Bounds on the spin states of a linear bridge between two t₂g¹ ions

The cluster has eight orbitals and six electrons, with model parameters in eV:
- ions A and B: orbitals xz, yz and xy at ε = 2.5, with xz raised by 0.5; U = 3, J = 0.5
- ligand L: orbitals x and y at ε = −6; U = 4, J = 1.2
Each atom has Σ εᵢnᵢ + U Σ nᵢ↑nᵢ↓, plus Kanamori's (U − 5J/2)nᵢnⱼ − 2J Sᵢ·Sⱼ + J(c†ᵢ↑c†ᵢ↓cⱼ↓cⱼ↑ + h.c.) for each pair of its orbitals. The hopping −t Σσ (c†ᵢσ cⱼσ + h.c.) has t = 0.9 for A(xz)–L(x), A(yz)–L(y), B(xz)–L(x) and B(yz)–L(y).

E(S) is this finite model's lowest energy with total spin S, measured from −7 eV, the rounded minimum without hopping. Which spin is lowest, and how much of the Hilbert space does a proof need?

Bounds are rounded outwards (lower ones down, upper ones up, after a tiny safety margin that can shift even round values). Unless stated otherwise, differences and percentages come from the printed numbers.

Write n(s) for an atom with n electrons and spin s. The atomic multiplets used below are
- A and B: 1(1/2) at 2.5; 2(1) at 6.5 and 7; 2(0) at 7.5 and 8; 3(3/2) at 12.5; 3(1/2) at 13.793 and 14
- L: 2(1) at −11.6; 2(0) at −9.2; 3(1/2) at −12; 4(0) at −12

Sort the states of spin S into classes by the multiplet on each atom, merging classes that differ by a symmetry of the bond pattern. If a state's parts have lengths xₖ, then ⟨H⟩ ≥ Σ fₖxₖ² − 2Σ τₖₗxₖxₗ, where fₖ is class k's atomic energy and τₖₗ, for l < k, is the norm of the hopping between two classes. So this comparison matrix's lowest eigenvalue bounds E(S) from below. H also conserves the parity of the electron count in each of {A(xz), L(x), B(xz)}, {A(yz), L(y), B(yz)}, A(xy) and B(xy), so each parity sector can have its own matrix, and E(S) is at least the least of their bounds. Numerically a lowest state lies in (even, even, odd, odd) for S = 0 and 1. There the matrix has 53 classes for S = 0 and 61 classes for S = 1, of which the table lists the main ones.

class | A L B | f | τ to earlier rows, S = 0 | τ to earlier rows, S = 1 | x² at the bound, S = 0 | true weight
1 | 1(1/2) 4(0) 1(1/2) | 0 | – | – | 0.769 | 0.781
2 | 2(1) 3(1/2) 1(1/2) | 4 | 1.56 to 1 | 1.56 to 1 | 0.095 | 0.092
3 | 2(1) 3(1/2) 1(1/2) | 4.5 | 1.56 to 1 | 1.56 to 1 | 0.078 | 0.076
4 | 2(0) 3(1/2) 1(1/2) | 5 | 0.900 to 1 | 0.900 to 1 | 0.022 | 0.020
5 | 2(0) 3(1/2) 1(1/2) | 5.5 | 0.900 to 1 | 0.900 to 1 | 0.019 | 0.017
6 | 2(1) 2(1) 2(1) | 8.9 | 0.900 to 2, 0.900 to 3 | 1.10 to 2, 1.10 to 3 | 0.003 | 0.003
7 | 2(1) 2(1) 2(0) | 6.5 − 11.6 + 8 + 7 = 9.9 | 0.636 to 2, 1.10 to 5 | 0.636 to 2, 0.900 to 5 | 0.001 | 0.001
8 | 2(1) 2(1) 2(0) | 7 − 11.6 + 7.5 + 7 = 9.9 | 0.636 to 3, 1.10 to 4 | 0.636 to 3, 0.900 to 4 | 0.001 | 0.0009
9 | 3(3/2) 2(1) 1(1/2) | 10.4 | 1.04 to 2, 1.04 to 3 | 1.04 to 2, 1.04 to 3 | 0.003 | 0.003
10 | 2(1) 2(0) 2(1) | 11.3 | 0.636 to 2, 0.636 to 3 | 0.636 to 2, 0.636 to 3 | 0.001 | 0.0009
11 | 3(1/2) 2(1) 1(1/2) | 11.9 | 0.367 to 2, 0.367 to 3, 1.10 to 4, 1.10 to 5 | 0.735 to 2, 0.735 to 3, 1.10 to 4, 1.10 to 5 | 0.002 | 0.0008
12 | 3(3/2) 2(0) 1(1/2) | 12.8 | no such state | 0.636 to 2, 0.636 to 3 | – | –
13 | 3(1/2) 2(0) 1(1/2) | 14.093 | 0.720 to 2, 0.298 to 3, 0.416 to 4, 0.172 to 5 | 0.720 to 2, 0.298 to 3, 0.416 to 4, 0.172 to 5 | 0.0007 | 0.0007
14 | 3(1/2) 2(0) 1(1/2) | 14.3 | 0.636 to 2, 0.636 to 3, 0.636 to 4, 0.636 to 5 | 0.636 to 2, 0.636 to 3, 0.636 to 4, 0.636 to 5 | 0.001 | 0.0007
the rest | … | … | … | … | 0.004 | 0.003

With their entries unrounded, the whole matrices' lowest eigenvalues are at least −1.33882 and −1.42284. Next, keep all states below a cut in f. Alone they give an upper bound. Keeping their coupling to the rest, whose own block is replaced by floors from its comparison matrix, gives a lower bound. For S = 0 the cuts keep 8, 13, 105, 176 and 461 of 1176 states. The last row is a verified diagonalization, and the others took 24 s in all.

method | E(0) | E(1)
classes by charge alone | ≥ −1.72901 | ≥ −1.80797
classes by multiplet | ≥ −1.99537 | ≥ −2.41080
classes by multiplet and parity | ≥ −1.33882 | ≥ −1.42284
cut at 1 eV | [−1.339, 0.001] | [−1.423, 0.001]
cut at 3 eV | [−1.339, 0.001] | [−1.423, 0.001]
cut at 6 eV | [−1.339, −1.154] | [−1.423, −1.154]
cut at 10 eV | [−1.334, −1.195] | [−1.333, −1.192]
cut at 16 eV | [−1.30393, −1.28704] | [−1.30372, −1.28764]
all states | [−1.301664, −1.301663] | [−1.301427, −1.301426]

For S = 0 the multiplet bound in the sector shown misses the last row's upper end by 0.037157 eV, or 2.9% of |E(0)|, which measures the gain from hopping. Making the true state's couplings between classes all negative accounts for 43% of the unrounded slack; that part is interference around loops of classes. Finer classes needn't help: for S = 0 and 1, splitting the charge classes by multiplet lowers the bound. The ground state is a singlet, as the same diagonalization puts the spins not shown at or above 3.290 eV, and the triplet is 0.236 to 0.238 meV higher. Only the last row puts every other spin shown above its energy. Comparing the bounds by multiplet and parity with each other would wrongly favour S = 1.

With every hopping scaled, the bound by multiplet and parity and a Lanczos vector give these brackets.

factor | E(0) | E(1) | width/|E(0)|
0.25 | [−0.09048, −0.09026] | [−0.09094, −0.09026] | 0.24%
0.5 | [−0.3555, −0.3524] | [−0.3623, −0.3523] | 0.88%
1.5 | [−2.793, −2.657] | [−3.272, −2.656] | 5.1%
2 | [−4.726, −4.279] | [−5.810, −4.278] | 10%